A lower bound worked in full for cyclic Si₃⁺, (3e, 4o)

The model geometry is Cs, with these bond lengths in Å: Si1–Si2 2.50; Si1–Si3 2.31; Si2–Si3 2.15. H is the Coulomb Hamiltonian of 3 electrons in the 4 natural orbitals of a ²A′ CASSCF/cc-pVDZ solution, with 19 inner orbitals (16 a′, 3 a″) kept full.

Orbitals (Cs labels; main atomic weights):
1 (a″): π(Si–Si); Si2 3p 38%, Si3 3p 37%
2 (a′): σ(Si2–Si3); Si2 3p 50%, Si3 3p 34%
3 (a″): π*(Si1–Si2, Si2–Si3); Si2 3p 59%, Si3 3p 29%
4 (a′): σ*(Si2–Si3); Si3 3p 36%, Si2 3p 33%, non-valence 15%

With E_pq = Σ_σ a†_pσ a_qσ, and leaving out the constant energy of the nuclei and inner orbitals, H = Σ h_pq E_pq + ½ Σ (pq|rs)(E_pq E_rs − δ_qr E_ps). The integrals below, rounded to whole millihartrees (mEh), define this finite model, whose lower bounds say nothing about the continuum. Those not related to them by permutation symmetry are zero.
h₁₁ = −1068, h₂₂ = −1060, h₃₃ = −896, h₄₄ = −704, h₁₃ = −19, h₂₄ = −1
(11|11) = 293, (22|22) = 314, (33|33) = 303, (44|44) = 332, (11|22) = 262, (11|33) = 284, (11|44) = 278, (22|33) = 280, (22|44) = 311, (33|44) = 289
(12|12) = 10, (13|13) = 68, (14|14) = 11, (23|23) = 16, (24|24) = 70, (34|34) = 17
(11|13) = 3, (11|24) = −1, (12|14) = −1, (12|23) = 4, (12|34) = 6, (13|22) = 23, (13|24) = 47, (13|33) = 25, (13|44) = 11, (14|23) = 1, (14|34) = 2, (22|24) = 25, (24|33) = 16, (24|44) = 4

Enclose its lowest doublet energy E by a trial state and a certificate short enough to check.

Energy bounds are rounded outwards (lower ones down, upper ones up), and floors on eigenvalues and the certificate's constant are rounded down. Gaps come from the printed energies.

The determinant Φ with occupations |2100⟩ has E₀ = 2h₁₁ + h₂₂ + (11|11) + 2(11|22) − (12|12) = −2389. These orthogonal functions have its spin:
E₃₁²Φ/2, with coupling to Φ (13|13) = 68, lies −2h₁₁ + 2h₃₃ − (11|11) + (33|33) − 2(11|22) + 2(22|33) + (12|12) − (23|23) = 384 above it
E₃₁E₄₂Φ, with squared norm 2 and coupling to Φ 2(13|24) − (14|23) = 93
On Φ and these, H − E₀ has the lower triangle [0; 68, 384; 93, 88, 1252]. The coefficients 1, −0.16, −0.06 give E ≤ −2389 − 16.8928/1.0328 ≤ −2405.35. Full CI, which is numerically exact, gives E ≤ −2405.718, so the correlation energy E₀ − E is 16.718 mEh.

On 3 electrons, H is a sum over pairs of K = (h + h′)/2 + v, where h and h′ act on the pair's two electrons and v is their repulsion. A doublet has on average 1.5 singlet and 1.5 triplet pairs. Each costs at least K's lowest eigenvalue for its spin (the D condition). The normalized pair 11 has 2×(−1068)/2 + 293 = −775.0, and 12 has (−1068 − 1060)/2 + 262 ± 10. Here are K's blocks, as rounded lower triangles, each with a floor on its eigenvalues that was proved by exact elimination.
Singlet 11, 13, 22, 24, 33, 44: [−775.0; −9.2, −630.0; 10.0, 5.7, −746.0; −1.4, 7.0, 34.6, −501.0; 68.0, 21.9, 16.0, 0, −593.0; 11.0, 2.8, 70.0, 4.9, 17.0, −372.0] ≥ −799.6
Singlet 12, 14, 23, 34: [−792.0; −2.5, −597.0; 17.5, 53.0, −682.0; 48.0, 3.5, 15.5, −494.0] ≥ −802.0
Triplet 12, 14, 23, 34: [−812.0; −0.5, −619.0; −9.5, −41.0, −714.0; 46.0, −0.5, −15.5, −528.0] ≥ −819.8
Triplet 13, 24: [−766.0; 5.0, −641.0] ≥ −766.2
So E ≥ −1.5×802.0 − 1.5×819.8 = −2432.7, a gap of 161% of the correlation energy.

Holes give the Q condition. The full shell has the Fock elements F₁₁ = −1068 + 293 + 2×262 − 10 + 2×284 − 68 + 2×278 − 11 = 784, F₂₂ = −1060 + 314 + 2×262 − 10 + 2×280 − 16 + 2×311 − 70 = 864, F₃₃ = −896 + 303 + 2×284 − 68 + 2×280 − 16 + 2×289 − 17 = 1012, F₄₄ = −704 + 332 + 2×278 − 11 + 2×311 − 70 + 2×289 − 17 = 1286, F₁₃ = 71 and F₂₄ = 59, and the energy tr(h + F) = 218. Its 5 holes have −F for h and the same repulsion, and form 4 singlet and 6 triplet pairs.
Singlet 11, 13, 22, 24, 33, 44: [−99.0; −20.9, −97.0; 10.0, 5.7, −118.0; −1.4, 7.0, 14.5, −156.5; 68.0, 10.3, 16.0, 0, −203.0; 11.0, 2.8, 70.0, −15.2, 17.0, −311.0] ≥ −336.7
Singlet 12, 14, 23, 34: [−140.0; −16.8, −228.5; 9.3, 53.0, −173.0; 48.0, −4.8, 1.3, −268.5] ≥ −284.6
Triplet 12, 14, 23, 34: [−160.0; −14.8, −250.5; −1.3, −41.0, −205.0; 46.0, −8.8, −1.3, −302.5] ≥ −316.5
Triplet 13, 24: [−233.0; 5.0, −296.5] ≥ −296.9
So E ≥ 218 − 4×336.7 − 6×316.5 = −3027.8, a gap of 3721%.

Subtracting squares first does better. Let γ_pq = ⟨E_pq⟩ and Γ_pq,rs = Σ_στ ⟨a†_pσ a†_qτ a_sτ a_rσ⟩ = Γ_qp,sr = Γ_rs,pq in a real state, so that ⟨H⟩ = Σ h_pq γ_pq + ½ Σ (pr|qs) Γ_pq,rs. ‖B‖² is ⟨B†B⟩ summed over any spin components, and P†_pq = a†_p↑a†_q↓ + a†_q↑a†_p↓ (one term if p = q).
s₁ = ‖E₂₄ + 0.97E₁₃ + 0.23E₃₁ + 0.12E₄₂‖² = 0.0529γ₁₁ + 0.0144γ₂₂ + 0.9409γ₃₃ + γ₄₄ + 0.9938Γ₁₃,₃₁ + 1.0144Γ₂₄,₄₂ + 0.4462Γ₁₁,₃₃ + 0.6928Γ₁₂,₃₄ + 1.9952Γ₁₄,₃₂ + 0.24Γ₂₂,₄₄
s₂ = ‖P†₁₁ − 0.35P†₁₃ + 0.14P†₂₂ + 0.13P†₃₃‖² = 1.2815 − 1.1225γ₁₁ − 0.0196γ₂₂ − 0.1394γ₃₃ + 0.791γ₁₃ + 0.5Γ₁₁,₁₁ + 0.1225Γ₁₃,₁₃ + 0.1225Γ₁₃,₃₁ + 0.0098Γ₂₂,₂₂ + 0.00845Γ₃₃,₃₃ − 0.7Γ₁₁,₁₃ + 0.14Γ₁₁,₂₂ + 0.13Γ₁₁,₃₃ − 0.098Γ₁₃,₂₂ − 0.091Γ₁₃,₃₃ + 0.0182Γ₂₂,₃₃
s₃ = ‖E₃₄ + 0.46E₁₄ + 0.37E₁₂‖² = 0.1369γ₂₂ + 1.2116γ₄₄ + 0.3404γ₂₄ + 0.1369Γ₁₂,₂₁ + 0.2116Γ₁₄,₄₁ + Γ₃₄,₄₃ + 0.3404Γ₁₂,₄₁ + 0.74Γ₁₄,₂₃ + 0.92Γ₁₄,₄₃

In ⟨H⟩ − 105.8s₁ − 49.6s₂ − 38.2s₃, these coefficients change:
constant: −1.2815×49.6 ≥ −63.57
γ₁₁: −1068 − 0.0529×105.8 + 1.1225×49.6 ≈ −1017.92
γ₂₂: −1060 − 0.0144×105.8 + 0.0196×49.6 − 0.1369×38.2 ≈ −1065.78
γ₃₃: −896 − 0.9409×105.8 + 0.1394×49.6 ≈ −988.63
γ₄₄: −704 − 105.8 − 1.2116×38.2 ≈ −856.08
γ₁₃: −38 − 0.791×49.6 ≈ −77.23
γ₂₄: −2 − 0.3404×38.2 ≈ −15
Γ₁₁,₁₁: 146.5 − 0.5×49.6 = 121.7
Γ₁₂,₂₁: 10 − 0.1369×38.2 ≈ 4.77
Γ₁₃,₁₃: 284 − 0.1225×49.6 ≈ 277.92
Γ₁₃,₃₁: 68 − 0.9938×105.8 − 0.1225×49.6 ≈ −43.22
Γ₁₄,₄₁: 11 − 0.2116×38.2 ≈ 2.92
Γ₂₂,₂₂: 157 − 0.0098×49.6 ≈ 156.51
Γ₂₄,₄₂: 70 − 1.0144×105.8 ≈ −37.32
Γ₃₃,₃₃: 151.5 − 0.00845×49.6 ≈ 151.08
Γ₃₄,₄₃: 17 − 38.2 = −21.2
Γ₁₁,₁₃: 6 + 0.7×49.6 = 40.72
Γ₁₁,₂₂: 10 − 0.14×49.6 ≈ 3.06
Γ₁₁,₃₃: 68 − 0.4462×105.8 − 0.13×49.6 ≈ 14.34
Γ₁₂,₃₄: 94 − 0.6928×105.8 ≈ 20.7
Γ₁₂,₄₁: −2 − 0.3404×38.2 ≈ −15
Γ₁₃,₂₂: 8 + 0.098×49.6 ≈ 12.86
Γ₁₃,₃₃: 50 + 0.091×49.6 ≈ 54.51
Γ₁₄,₂₃: 12 − 0.74×38.2 ≈ −16.27
Γ₁₄,₃₂: 94 − 1.9952×105.8 ≈ −117.09
Γ₁₄,₄₃: 4 − 0.92×38.2 ≈ −31.14
Γ₂₂,₃₃: 16 − 0.0182×49.6 ≈ 15.1
Γ₂₂,₄₄: 70 − 0.24×105.8 ≈ 44.61
Sharing each, unrounded, among its equal moments gives new integrals, and a new K.
Singlet 11, 13, 22, 24, 33, 44: [−774.52; 1.49, −768.57; 3.06, 9.09, −752.75; −1.41, 7.00, 30.05, −687.26; 14.34, 11.24, 15.10, 0, −686.47; 11.00, 2.83, 44.61, 0.35, 17.00, −524.08] ≥ −777.11
Singlet 12, 14, 23, 34: [−775.08; −12.25, −656.09; 7.69, −66.68, −731.21; 11.35, −23.88, 12.25, −654.56] ≥ −777.11
Triplet 12, 14, 23, 34: [−784.62; 2.75, −661.92; 0.31, 50.41, −763.21; 9.35, 7.26, −12.25, −612.16] ≥ −785.18
Triplet 13, 24: [−682.13; 5.00, −612.61] ≥ −682.50
So E ≥ −63.57 − 1.5×777.11 − 1.5×785.18 ≥ −2407.01, a gap of 7.7%, and with the short trial state −2407.01 ≤ E ≤ −2405.35.

What each square buys, with the weights optimized afresh each time:
square | E ≥ with those up to it | E ≥ with all but it
s₁ | −2425.9 | −2426.4
s₂ | −2410.8 | −2425.9
s₃ | −2407.0 | −2410.8

A semidefinite program over all squares of aa, a†a† and a†a (DQG) certifies −2406.450 (a gap of 4.4%, in 0.04 s). Adding T1 and T2′, the sums of two squares of cubic operators whose three-electron terms cancel, gives −2405.761 (a gap of 0.26%, in 0.1 s).